H⁻ in a trap: a lower bound from the local energy, built term by term

Electrons 1 and 2 move around a fixed nucleus of charge 1. Their distances from it are a and b, and from each other u, and ∇ acts on the coordinates of both. A harmonic trap of frequency 1.5 pulls both towards the nucleus. E is the ground-state energy. In atomic units
  H = −∇²/2 + V, with V = −1/a − 1/b + 1/u + 9a²/8 + 9b²/8.
A large variational calculation gives E ≈ 2.48126 (computed). The task is to prove a lower bound without a basis set.

Use Hylleraas's coordinates s = a + b, t = a − b and u. Let p = ab, and let c = (a² + b² − u²)/(2ab) be the cosine of the angle at the nucleus. So V = 1/u − s/p + 9s²/16 + 9t²/16, and the configurations are |t| ≤ u ≤ s. The lowest state is unique and has no nodes, so it is a function of s, t and u that is even in t. With Δ = ∇²,
  |∇s|² = 2, |∇t|² = 2, |∇u|² = 2, ∇s·∇t = 0, ∇s·∇u = s(1 − c)/u, ∇t·∇u = t(1 + c)/u, Δs = 2s/p, Δt = −2t/p, Δu = 4/u.

The local energy of φ = exp(−S) is
  W = Hφ/φ = V + ΔS/2 − |∇S|²/2.
For any state ψ of this form, integration by parts gives ⟨ψ|H − W|ψ⟩ = ∫|∇ψ − ψ∇φ/φ|²/2 ≥ 0, so E ≥ inf W (Barta's inequality). Here S must be finite inside the region. It may have cusps, but no kink across a surface, which would add a delta function to W. W is concave in the coefficients of S, so optimizing them is a convex problem with one constraint for each configuration, and only a few constraints are active. Adding a multiple of f to S changes W at the rate Δf/2 − ∇S·∇f. It can raise the best bound by at most its coefficient times the sum of these rates, weighted by the active constraints' Lagrange multipliers. Limits are for ε → 0⁺. Where W diverges, the constraint is that its leading coefficient is not negative, and the rates are those of that coefficient. The rates use the printed coefficients. Multipliers and optimized values are only computed. The multipliers add up to 1, apart from those where W diverges, and negligible ones are left out. “Proved” means that W ≥ the bound, with its denominators cleared, was verified rigorously for all configurations by Bernstein subdivision. Proved bounds are rounded down, and the gaps and their percentages come from the bounds and E as printed.

Start with S = αs + βu + γ(a² + b²), for which
  W = (2β + 1)/u + 6γ − β² + (α − 1)s/p + 9s²/16 + 9t²/16 − (α + γa + γb)² − (γa − γb)² − βs(1 − c)(α + γa + γb)/u − βt(1 + c)(γa − γb)/u.
With γ = 0.5, β = −0.2 and α = 1, E ≥ 2.17 is proved, which leaves a gap of 0.31 to the computed E.
At the optimum, the active constraints are:
  (1) s = 1.75, t = 0, u = 1.08 (76° apart as seen from the nucleus): multiplier 1
  (2) s = 1 + ε, t = 1, u = 1 (electron 2 at the nucleus, in line on the same side of the nucleus): εW → 2α − 2, multiplier 0.57
Constraint (1) lies on t = 0, where
  W = −β²(s² − u²)/s² + 4(α − 1)/s + (2β + 1)/u + 6γ + 9s²/16 − (α + βu/s + γs)².

Each new term comes from a scan of simple ones, with constants sized from the variational wave function. Every candidate in turn is added, with all the coefficients roughly optimized, and one is picked by how much of the gap it closes, with a penalty for a long Δf. The other candidates shown are sampled afterwards, favouring those that gain, but leaving out any that beat it or nearly tie. Pairs of the candidates shown are tried too, though some may be skipped. A pair is kept only if it looks clearly better than those tried that include the term picked and have no tiny coefficient. The search also tries dropping a term that it added earlier, or changing any constant in it. These tries are reported only when they are adopted.

Round 1. About 100 candidates are tried for a term δf, including these:
  f = a²/(2 + a) + b²/(2 + b), Δf = 6/(2 + a) − 6a/(2 + a)² + 2a²/(2 + a)³ + 6/(2 + b) − 6b/(2 + b)² + 2b²/(2 + b)³.
  f = t²/s, Δf = 4/s + 4t²/s³ − 6t²/(sp).
  f = ln(2 + s), Δf = 2s/(p(2 + s)) − 2/(2 + s)².
  f = ln(5 + s), Δf = 2s/(p(5 + s)) − 2/(5 + s)².
With all the coefficients optimized again:
  f | rates at (1), (2) | weighted sum | best δ | bound
  a²/(2 + a) + b²/(2 + b) | −0.29, 0 | −0.29 | −0.65 | 2.257
  t²/s | 1.1, −6 | −2.3 | −0.046 | 2.272
  ln(2 + s) | −0.396, 0.667 | −0.016 | no gain (meaning under about 1% of what is left to gain)
  ln(5 + s) | −0.20, 0.33 | −0.012 | no gain
Keep t²/s, so that S = αs + βu + γ(a² + b²) + δt²/s.
With δ = −0.046, γ = 0.56, β = −0.2 and α = 0.88, E ≥ 2.26 is proved, which leaves a gap of 0.22.
At the optimum, the active constraints are:
  (1) s = 1.79, t = 0.02, u = 1.21 (85° apart as seen from the nucleus): multiplier 0.91
  (2) s = 1.19, t = 0.88, u = 0.88 (in line on the same side of the nucleus): multiplier 0.09
  (3) s = 1.93ε, t = ε, u = 1.93ε (both at the nucleus, in line on opposite sides of the nucleus): the coefficient of 1/ε in W, multiplier 0.26
Constraint (2) lies on u = t, where
  W = 2δ/s + 2δt²/s³ + (2β + 1)/t + 6γ + 9s²/16 + 9t²/16 + 4(α − 1)s/(s² − t²) − 12δt²/(s(s² − t²)) − (α + 0.5γ(s + t) + 0.5γ(s − t) − δt²/s²)² − (β + 0.5γ(s + t) − 0.5γ(s − t) + 2δt/s)².

Round 2. About 100 candidates are tried for a term ηf, including these:
  f = ln(1 + a²) + ln(1 + b²), Δf = 6/(1 + a²) − 4a²/(1 + a²)² + 6/(1 + b²) − 4b²/(1 + b²)².
  f = ln(0.5 + s), Δf = 2s/(p(0.5 + s)) − 2/(0.5 + s)².
  f = ln(0.3 + a) + ln(0.3 + b), Δf = 2/(a(0.3 + a)) − 1/(0.3 + a)² + 2/(b(0.3 + b)) − 1/(0.3 + b)².
  f = ln(1 + a) + ln(1 + b), Δf = 2/(a(1 + a)) − 1/(1 + a)² + 2/(b(1 + b)) − 1/(1 + b)².
With all the coefficients optimized again:
  f | rates at (1), (2), (3) | weighted sum | best η | bound
  ln(1 + a²) + ln(1 + b²) | −1.1, 1.6, 0 | −0.86 | −0.091 | 2.325
  ln(0.5 + s) | −0.74, 2.2, 5.7 | 1.0 | 0.12 | 2.316
  ln(0.3 + a) + ln(0.3 + b) | −1.8, 7.9, 9.4 | 1.5 | 0.070 | 2.319
  ln(1 + a) + ln(1 + b) | −0.94, 3.5, 2.8 | 0.19 | 0.41 | 2.329
Keep ln(1 + a) + ln(1 + b), so that S = αs + βu + γ(a² + b²) + δt²/s + η(ln(1 + a) + ln(1 + b)).
With η = 0.4, δ = −0.07, γ = 0.66, β = −0.18 and α = 0.48, E ≥ 2.324 is proved, which leaves a gap of 0.16.
At the optimum, the active constraints are:
  (1) s = 1.95, t = 0, u = 1.39 (91° apart as seen from the nucleus): multiplier 0.38
  (2) s = 1.67, t = 1.05, u = 1.05 (in line on the same side of the nucleus): multiplier 0.38
  (3) s = 1, t = 0, u = 1 (in line on opposite sides of the nucleus): multiplier 0.23
  (4) s = 0.2, t = 0, u = 0.2 (in line on opposite sides of the nucleus): multiplier 0.01
Constraint (3) lies on s = u, t = 0, where
  W = (4α + 2β + 2δ − 3)/u + 6γ + 9u²/16 + 4η/(u(1 + 0.5u)) − η/(1 + 0.5u)² − (α + β + γu + η/(1 + 0.5u))².

Round 3. About 90 candidates are tried for a term ζf, including these:
  f = ln(0.5 + s).
  f = ln(1 + u), Δf = 4/(u(1 + u)) − 2/(1 + u)².
  f = s², Δf = 4 + 4s²/p.
  f = t²/u, Δf = −4t²(1 + c)/u³ + 4/u − 4t²/(up).
  f = t², Δf = 4 − 4t²/p.
With all the coefficients optimized again:
  f | rates at (1), (2), (3), (4) | weighted sum | best ζ | bound
  ln(0.5 + s) | −0.83, −0.090, 0.59, 24 | 0.026 | no gain
  ln(1 + u) | −0.60, 0.34, −0.48, 6.3 | −0.15 | −0.45 | 2.369
  s² | −4.4, 2.9, 5.1, 9.4 | 0.70 | 0.026 | 2.334
  t²/u | 1.4, −7.6, 2, 10 | −1.8 | −0.037 | 2.363
  t² | 2, −4.7, 2, 2 | −0.55 | −0.026 | 2.334
Keep ln(1 + u), so that S = αs + βu + γ(a² + b²) + δt²/s + η(ln(1 + a) + ln(1 + b)) + ζ ln(1 + u).
With ζ = −0.44, η = 1, δ = −0.06, γ = 0.747, β = 0.02 and α = −0.008, E ≥ 2.365 is proved, which leaves a gap of 0.12.
At the optimum, the active constraints are:
  (1) s = 1.55, t = 0.89, u = 0.89 (in line on the same side of the nucleus): multiplier 0.51
  (2) s = 1.2, t = 0, u = 1.2 (in line on opposite sides of the nucleus): multiplier 0.3
  (3) s = 2.46, t = 0, u = 2.46 (in line on opposite sides of the nucleus): multiplier 0.19
  (4) s = ε, t = 0, u = ε (both at the nucleus, in line on opposite sides of the nucleus): εW → 4α + 2β + 2δ + 2ζ + 4η − 3, multiplier 0.039

Round 4. About 80 candidates are tried for a term κf, including these:
  f = t⁴/(0.5 + s)³, Δf = 24t²/(0.5 + s)³ − 8t⁴/(p(0.5 + s)³) − 6st⁴/(p(0.5 + s)⁴) + 24t⁴/(0.5 + s)⁵.
  f = t²/(1 + u)², Δf = 4/(1 + u)² − 4t²/(p(1 + u)²) − 8t²(2 + c)/(u(1 + u)³) + 12t²/(1 + u)⁴.
  f = t²/(0.5 + u), Δf = 4/(0.5 + u) − 4t²/(p(0.5 + u)) − 4t²(2 + c)/(u(0.5 + u)²) + 4t²/(0.5 + u)³.
  f = u², Δf = 12.
With all the coefficients optimized again:
  f | rates at (1), (2), (3), (4) | weighted sum | best κ | bound
  t⁴/(0.5 + s)³ | 0.40, 0, 0, 0 | 0.20 | 0.027 | 2.374
  t²/(1 + u)² | −1.9, 0.41, 0.17, 0 | −0.81 | −0.13 | 2.457
  t²/(0.5 + u) | −4.0, 1.2, 0.68, 0 | −1.6 | −0.061 | 2.448
  u² | 5.17, −0.400, −15.4, 0 | −0.41 | no gain
Keep t²/(1 + u)², so that S = αs + βu + γ(a² + b²) + δt²/s + η(ln(1 + a) + ln(1 + b)) + ζ ln(1 + u) + κt²/(1 + u)².
With κ = −0.13, ζ = −0.45, η = 0.88, δ = −0.005, γ = 0.728, β = −0.011 and α = 0.1051, E ≥ 2.455 is proved, which leaves a gap of 0.026.
At the optimum, the active constraints are:
  (1) s = 1.75, t = 0.75, u = 1.31 (86° apart as seen from the nucleus): multiplier 0.79
  (2) s = 0.65, t = 0, u = 0.38 (72° apart as seen from the nucleus): multiplier 0.1
  (3) s = 1.92, t = 0, u = 1.68 (122° apart as seen from the nucleus): multiplier 0.09
  (4) s = 0.49, t = 0.22, u = 0.22 (in line on the same side of the nucleus): multiplier 0.02
  (5) s = ε + ε², t = ε, u = ε (both at the nucleus, in line on the same side of the nucleus): ε²W → 2α − 6δ + 2η − 2, multiplier 0.048

Round 5. The term t²/s now adds little, as the others alone can reach 2.4556.
Drop it, so that S = αs + βu + γ(a² + b²) + η(ln(1 + a) + ln(1 + b)) + ζ ln(1 + u) + κt²/(1 + u)².
With κ = −0.135, ζ = −0.467, η = 0.91, γ = 0.729, β = −0.006 and α = 0.091, E ≥ 2.454 is proved, which leaves a gap of 0.027.
At the optimum, the active constraints are:
  (1) s = 1.75, t = 0.76, u = 1.34 (89° apart as seen from the nucleus): multiplier 0.81
  (2) s = 0.84, t = 0, u = 0.42 (60° apart as seen from the nucleus): multiplier 0.12
  (3) s = 1.9, t = 0, u = 1.9 (in line on opposite sides of the nucleus): multiplier 0.04
  (4) s = 0.56, t = 0.23, u = 0.23 (in line on the same side of the nucleus): multiplier 0.03
  (5) s = ε + ε², t = ε, u = ε (both at the nucleus, in line on the same side of the nucleus): ε²W → 2α + 2η − 2, multiplier 0.095

Round 6. About 80 candidates are tried for a term δf, including these:
  f = t²/(1 + t²), Δf = 4/(1 + t²) − 4t²/(p(1 + t²)) − 20t²/(1 + t²)² + 4t⁴/(p(1 + t²)²) + 16t⁴/(1 + t²)³.
  f = t²/(1 + s²), Δf = 4/(1 + s²) − 4t²/(p(1 + s²)) − 4t²/(1 + s²)² − 4s²t²/(p(1 + s²)²) + 16s²t²/(1 + s²)³.
  f = t²/(10 + s²), Δf = 4/(10 + s²) − 4t²/(p(10 + s²)) − 4t²/(10 + s²)² − 4s²t²/(p(10 + s²)²) + 16s²t²/(10 + s²)³.
  f = ln(0.5 + s).
  f = u²/(0.5 + s)³, Δf = 12/(0.5 + s)³ − 12s(1 − c)/(0.5 + s)⁴ − 6su²/(p(0.5 + s)⁴) + 24u²/(0.5 + s)⁵.
  f = t².
With all the coefficients optimized again:
  f | rates at (1), (2), (3), (4), (5) | weighted sum | best δ | bound
  t²/(1 + t²) | −1.6, 2, 2, 0.24, 0 | −0.97 | −0.00085 | 2.4560
  t²/(1 + s²) | −0.0089, 1.2, 0.43, 0.29, 0 | 0.16 | 0.024 | 2.4582
  t²/(10 + s²) | −0.065, 0.19, 0.15, 0.060, 0 | −0.022 | −0.057 | 2.4563
  ln(0.5 + s) | −0.50, 1.2, −0.78, 4.9, 4 | 0.23 | no gain
  u²/(0.5 + s)³ | 0.11, 1.6, −0.21, 5.0, 0 | 0.42 | 0.027 | 2.4637
  t² | −0.95, 2, 2, 0.67, 0 | −0.43 | −0.0050 | 2.4569
Keep u²/(0.5 + s)³, so that S = αs + βu + γ(a² + b²) + η(ln(1 + a) + ln(1 + b)) + ζ ln(1 + u) + κt²/(1 + u)² + δu²/(0.5 + s)³.
With δ = 0.027, κ = −0.13, ζ = −0.48, η = 0.89, γ = 0.727, β = −0.009 and α = 0.111, E ≥ 2.4629 is proved, which leaves a gap of 0.018.

In all, S = 0.111s − 0.009u + 0.727(a² + b²) + 0.89(ln(1 + a) + ln(1 + b)) − 0.48 ln(1 + u) − 0.13t²/(1 + u)² + 0.027u²/(0.5 + s)³
gives E ≥ 2.4629. The gap is 5.9% of the first one. Optimized, all the terms give 2.4637, and leaving out one that was added earlier would give:
  without ln(1 + a) + ln(1 + b): 2.28
  without ln(1 + u): 2.358
  without t²/(1 + u)²: 2.352